From DQG towards DQG+T1+T2, one inequality at a time: H₃POH⁺ with P–O at 2.7 Å, (6e, 6o)

The model geometry is Cs, with these bond lengths in Å: P–O 1.57; O–H1 0.97; P–H2 1.40; P–H3, P–H4 1.40. Angles: H2–P–O 105°, H3–P–O 113°, H1–O–P 123°. Dihedrals: H3–P–O–H1 61°, H2–P–O–H1 180°. From there P–O is set to 2.7 Å, the pieces moving rigidly. H is the Coulomb Hamiltonian of 6 electrons in the 6 natural orbitals of a ¹A′ CASSCF/def2-SVP solution, with 10 inner orbitals (7 a′, 3 a″) kept full. This finite model is defined by its integrals in double precision, and its lower bounds say nothing about the continuum.

Orbitals (Cs labels; main atomic weights):
1 (a′): σ(P–H2); H2 1s 41%, P 3p 38%
2 (a′): σ(O–H1); O 2p 63%, H1 1s 28%
3 (a′): σ(P–O); O 2p 50%, P 3p 41%
4 (a′): σ*(P–O); O 2p 50%, P 3p 39%
5 (a′): σ*(O–H1); H1 1s 61%, O 2p 21%
6 (a′): σ*(P–H2); H2 1s 51%, P 3p 34%

The determinant Φ with occupations |222000⟩ lies at −417.2683 hartree. E is H's lowest singlet eigenvalue, in millihartree (mEh) from there, and −E will be called the correlation energy. Starting from the DQG lower bound, how much does each short violated inequality of type T1 or T2 buy?

Energy bounds are rounded outwards (lower ones down, upper ones up). The gaps and percentages that follow come from the printed numbers.

⟨H⟩ is linear in the one- and two-electron density matrices (the moments), so its minimum under conditions that every state obeys is a lower bound, here certified in interval arithmetic. The minimizing moments are called the optimum. With annihilators a, occupations n = a†a and their total N, ⟨B†B⟩ ≥ 0 for any linear combination B of monomials aa (D), a†a† (Q) or a†a (G). For aaa (T1) or a†aa (T2), the three-electron terms cancel in ⟨B†B + BB†⟩ ≥ 0. The moments are spin-invariant, and obey the sum rules ⟨X(N − 6)⟩ = ⟨XS_z⟩ = 0 for X = 1 or a†a.

Full CI (175 ¹A′ functions) gives a state Ψ with the leading weights |222000⟩ 0.736, |220200⟩ 0.241, |202020⟩ 0.0066, |022002⟩ 0.0060, |200220⟩ 0.0025, |211110⟩ 0.0022 and occupations 1.980, 1.978, 1.505, 0.495, 0.022, 0.020. Ψ proves E ≤ −160.0797 and is numerically exact, so a lower bound's gap to that is its own slack. DQG gives E ≥ −163.50, a gap of 2.1% of the correlation energy, and DQG+T1+T2 gives E ≥ −160.1123 (0.020%, in 1.8 s). Each step below finds a few monomials that expose a violation in the last optimum, imposes the condition on all their combinations (a small block of its matrix), and minimizes again. Progress is given as a share of the way from DQG to DQG+T1+T2. Moments are uncertified, and those of the DQG optimum include the occupations 1.978, 1.975, 1.510, 0.491, 0.025, 0.021.

Step 1. The optimum violates T2 on orbitals 2 [σ(O–H1)], 3 [σ(P–O)], 4 [σ*(P–O)] and 5 [σ*(O–H1)]. Take B₁ = a†₄↓a₅↓a₅↑ and B₂ = a†₃↑a₅↑a₂↑ (braces are anticommutators).
rounded mean of | Ψ | DQG
{B₁†, B₁} = (1−n₄↓)n₅↑n₅↓ + n₄↓(1−n₅↑)(1−n₅↓) = n₄↓ − n₄↓n₅↑ − n₄↓n₅↓ + n₅↑n₅↓ | 0.2508 | 0.2472
{B₂†, B₂} = n₂↑(1−n₃↑)n₅↑ + (1−n₂↑)n₃↑(1−n₅↑) | 0.0014 | 0.0000
{B₁†, B₂} = −[n₅↑ + (1−n₅↑)]a†₃↑a†₅↓a₄↓a₂↑ = −a†₃↑a†₅↓a₄↓a₂↑ | 0.0118 | 0.0186
In the last column B₂ has a mean square of about zero, which by Cauchy–Schwarz leaves no room for such a cross term. For B = B₁ − 9B₂, ⟨B†B + BB†⟩ = 0.2472 + 81×0.0000 − 18×0.0186 = −0.0876, against 0.1518 in Ψ. Then E ≥ −163.43, up by 0.07, and 2.1% of the way.

Step 2. The optimum violates T2 on orbitals 2 [σ(O–H1)], 4 [σ*(P–O)] and 5 [σ*(O–H1)]. Take B₁ = a†₂↓a₅↑a₄↑ and B₂ = a†₄↓a₅↑a₂↑.
rounded mean of | Ψ | after step 1
{B₁†, B₁} = (1−n₂↓)n₄↑n₅↑ + n₂↓(1−n₄↑)(1−n₅↑) = n₂↓ − n₂↓n₄↑ − n₂↓n₅↑ + n₄↑n₅↑ | 0.7462 | 0.7504
{B₂†, B₂} = n₂↑(1−n₄↓)n₅↑ + (1−n₂↑)n₄↓(1−n₅↑) | 0.0005 | −0.0001
{B₁†, B₂} = −[n₅↑ + (1−n₅↑)]a†₄↑a†₄↓a₂↓a₂↑ = −a†₄↑a†₄↓a₂↓a₂↑ | 0.0080 | 0.0291
The last column's −0.0001 for B₂ is already impossible, and the cross term makes it worse. For B = B₁ − 16B₂, ⟨B†B + BB†⟩ = 0.7504 − 256×0.0001 − 32×0.0291 = −0.2064, against 0.6182 in Ψ. Then E ≥ −163.33, up by 0.10, and 5.0% of the way.

Step 3. The optimum violates T2 on orbitals 2 [σ(O–H1)], 3 [σ(P–O)], 4 [σ*(P–O)] and 5 [σ*(O–H1)]. Take B₁ = a†₄↓a₅↑a₃↓ and B₂ = a†₄↓a₄↑a₂↓.
rounded mean of | Ψ | after step 2
{B₁†, B₁} = n₃↓(1−n₄↓)n₅↑ + (1−n₃↓)n₄↓(1−n₅↑) = n₄↓ − n₃↓n₄↓ + n₃↓n₅↑ − n₄↓n₅↑ | 0.2504 | 0.2470
{B₂†, B₂} = n₂↓n₄↑(1−n₄↓) + (1−n₂↓)(1−n₄↑)n₄↓ | 0.0016 | 0.0003
{B₁†, B₂} = [(1−n₄↓) + n₄↓]a†₃↓a†₅↑a₄↑a₂↓ = a†₃↓a†₅↑a₄↑a₂↓ | −0.0118 | −0.0184
In the last column the cross term's size exceeds the Cauchy–Schwarz limit √(0.2470×0.0003) = 0.0086. For B = B₁ + 9B₂, ⟨B†B + BB†⟩ = 0.2470 + 81×0.0003 − 18×0.0184 = −0.0599, against 0.1676 in Ψ. Then E ≥ −163.29, up by 0.04, and 6.2% of the way.

Step 4. The optimum violates T1 on orbitals 1 [σ(P–H2)], 2 [σ(O–H1)], 3 [σ(P–O)], 4 [σ*(P–O)] and 5 [σ*(O–H1)]. Take B₁ = a₅↓a₅↑a₃↑, B₂ = a₅↑a₄↓a₁↑ and B₃ = a₅↑a₄↓a₂↑.
rounded mean of | Ψ | after step 3
{B₁†, B₁} = n₃↑n₅↑n₅↓ + (1−n₃↑)(1−n₅↑)(1−n₅↓) = 1 − n₃↑ − n₅↑ − n₅↓ + n₃↑n₅↑ + n₃↑n₅↓ + n₅↑n₅↓ | 0.2504 | 0.2471
{B₂†, B₂} = n₁↑n₄↓n₅↑ + (1−n₁↑)(1−n₄↓)(1−n₅↑) | 0.0106 | 0.0118
{B₃†, B₃} = n₂↑n₄↓n₅↑ + (1−n₂↑)(1−n₄↓)(1−n₅↑) | 0.0013 | 0.0011
{B₁†, B₂} = −[n₅↑ + (1−n₅↑)]a†₃↑a†₅↓a₄↓a₁↑ = −a†₃↑a†₅↓a₄↓a₁↑ | 0.0029 | 0.0086
{B₁†, B₃} = −[n₅↑ + (1−n₅↑)]a†₃↑a†₅↓a₄↓a₂↑ = −a†₃↑a†₅↓a₄↓a₂↑ | 0.0118 | 0.0182
{B₂†, B₃} = [n₄↓n₅↑ − (1−n₄↓)(1−n₅↑)]a†₁↑a₂↑ = −(1 − n₄↓ − n₅↑)a†₁↑a₂↑ | −0.0018 | −0.0036
For B = B₁ − 3B₂ − 8B₃, the last column gives ⟨B†B + BB†⟩ = 0.2471 + 9×0.0118 + 64×0.0011 − 6×0.0086 − 16×0.0182 − 48×0.0036 = −0.0919, against 0.1364 in Ψ. Then E ≥ −163.09, up by 0.20, and 12% of the way.

Step 5. The optimum violates T2 on orbitals 2 [σ(O–H1)], 3 [σ(P–O)], 4 [σ*(P–O)] and 5 [σ*(O–H1)]. Take B₁ = a†₅↓a₄↓a₄↑ and B₂ = a†₂↓a₄↑a₃↓.
rounded mean of | Ψ | after step 4
{B₁†, B₁} = n₄↑n₄↓(1−n₅↓) + (1−n₄↑)(1−n₄↓)n₅↓ = n₅↓ + n₄↑n₄↓ − n₄↑n₅↓ − n₄↓n₅↓ | 0.2504 | 0.2461
{B₂†, B₂} = (1−n₂↓)n₃↓n₄↑ + n₂↓(1−n₃↓)(1−n₄↑) | 0.0018 | 0.0009
{B₁†, B₂} = −[n₄↑ + (1−n₄↑)]a†₂↓a†₄↓a₅↓a₃↓ = −a†₂↓a†₄↓a₅↓a₃↓ | 0.0150 | 0.0209
In the last column the cross term's size exceeds the Cauchy–Schwarz limit √(0.2461×0.0009) = 0.0149. For B = B₁ − 9B₂, ⟨B†B + BB†⟩ = 0.2461 + 81×0.0009 − 18×0.0209 = −0.0572, against 0.1262 in Ψ. Then E ≥ −163.07, up by 0.02, and 13% of the way.

Step 6. The optimum violates T1 on orbitals 1 [σ(P–H2)], 3 [σ(P–O)] and 4 [σ*(P–O)]. Take B₁ = a₃↑a₁↓a₁↑ and B₂ = a₄↓a₄↑a₃↑.
rounded mean of | Ψ | after step 5
{B₁†, B₁} = n₁↑n₁↓n₃↑ + (1−n₁↑)(1−n₁↓)(1−n₃↑) = 1 − n₁↑ − n₁↓ − n₃↑ + n₁↑n₁↓ + n₁↑n₃↑ + n₁↓n₃↑ | 0.7466 | 0.7492
{B₂†, B₂} = n₃↑n₄↑n₄↓ + (1−n₃↑)(1−n₄↑)(1−n₄↓) | 0.0004 | −0.0001
{B₁†, B₂} = [n₃↑ + (1−n₃↑)]a†₁↑a†₁↓a₄↓a₄↑ = a†₁↑a†₁↓a₄↓a₄↑ | −0.0045 | −0.0217
The last column's −0.0001 for B₂ is already impossible, and the cross term makes it worse. For B = B₁ + 21B₂, ⟨B†B + BB†⟩ = 0.7492 − 441×0.0001 − 42×0.0217 = −0.2063, against 0.7340 in Ψ. Then E ≥ −163.05, up by 0.02, and 13% of the way.

Step 7. The optimum violates T1 on orbitals 1 [σ(P–H2)], 2 [σ(O–H1)], 3 [σ(P–O)] and 5 [σ*(O–H1)]. Take B₁ = a₅↑a₃↑a₁↑ and B₂ = a₅↑a₃↑a₂↑.
rounded mean of | Ψ | after step 6
{B₁†, B₁} = n₁↑n₃↑n₅↑ + (1−n₁↑)(1−n₃↑)(1−n₅↑) = 1 − n₁↑ − n₃↑ − n₅↑ + n₁↑n₃↑ + n₁↑n₅↑ + n₃↑n₅↑ | 0.0098 | 0.0087
{B₂†, B₂} = n₂↑n₃↑n₅↑ + (1−n₂↑)(1−n₃↑)(1−n₅↑) | 0.0004 | 0.0006
{B₁†, B₂} = [n₃↑n₅↑ − (1−n₃↑)(1−n₅↑)]a†₁↑a₂↑ = −(1 − n₃↑ − n₅↑)a†₁↑a₂↑ | −0.0017 | −0.0034
In the last column the cross term's size exceeds the Cauchy–Schwarz limit √(0.0087×0.0006) = 0.0023. For B = B₁ + 2B₂, ⟨B†B + BB†⟩ = 0.0087 + 4×0.0006 − 4×0.0034 = −0.0025, against 0.0046 in Ψ. Then E ≥ −163.01, up by 0.04, and 14% of the way.

Step 8. The optimum violates T2 on orbitals 1 [σ(P–H2)], 2 [σ(O–H1)], 4 [σ*(P–O)] and 5 [σ*(O–H1)]. Take B₁ = a†₂↓a₅↑a₄↑, B₂ = a†₄↓a₅↑a₁↑ and B₃ = a†₄↓a₅↑a₂↑.
rounded mean of | Ψ | after step 7
{B₁†, B₁} = (1−n₂↓)n₄↑n₅↑ + n₂↓(1−n₄↑)(1−n₅↑) = n₂↓ − n₂↓n₄↑ − n₂↓n₅↑ + n₄↑n₅↑ | 0.7462 | 0.7500
{B₂†, B₂} = n₁↑(1−n₄↓)n₅↑ + (1−n₁↑)n₄↓(1−n₅↑) | 0.0096 | 0.0083
{B₃†, B₃} = n₂↑(1−n₄↓)n₅↑ + (1−n₂↑)n₄↓(1−n₅↑) | 0.0005 | 0.0006
{B₁†, B₂} = −[n₅↑ + (1−n₅↑)]a†₄↑a†₄↓a₂↓a₁↑ = −a†₄↑a†₄↓a₂↓a₁↑ | 0.0009 | 0.0081
{B₁†, B₃} = −[n₅↑ + (1−n₅↑)]a†₄↑a†₄↓a₂↓a₂↑ = −a†₄↑a†₄↓a₂↓a₂↑ | 0.0080 | 0.0217
{B₂†, B₃} = [(1−n₄↓)n₅↑ − n₄↓(1−n₅↑)]a†₁↑a₂↑ = −(n₄↓ − n₅↑)a†₁↑a₂↑ | −0.0017 | −0.0026
For B = B₁ − 6B₂ − 19B₃, the last column gives ⟨B†B + BB†⟩ = 0.7500 + 36×0.0083 + 361×0.0006 − 12×0.0081 − 38×0.0217 − 228×0.0026 = −0.2492, against 0.5699 in Ψ. Then E ≥ −162.79, up by 0.22, and 21% of the way.

Some later steps, taken in the same way:
step | type | the block's lowest eigenvalue | E ≥ | of the way | gap over −E
10 | T2 | −0.00095 | −162.75 | 22% | 1.7%
15 | T1 | −0.00072 | −162.69 | 24% | 1.6%
20 | T2 | −0.00026 | −162.61 | 26% | 1.6%
30 | T2 | −0.00032 | −162.55 | 28% | 1.5%
40 | T1 | −0.00033 | −162.47 | 30% | 1.5%

At step 10, withdrawing the block of step 1, 2, 3, 4, 5, 6, 7 or 8 would cost under 0.01, under 0.01, under 0.01, 0.52, under 0.01, 0.03, under 0.01 or 0.22 mEh. After step 40, the whole matrices still have an eigenvalue of −0.0036 in T1 and −0.0054 in T2.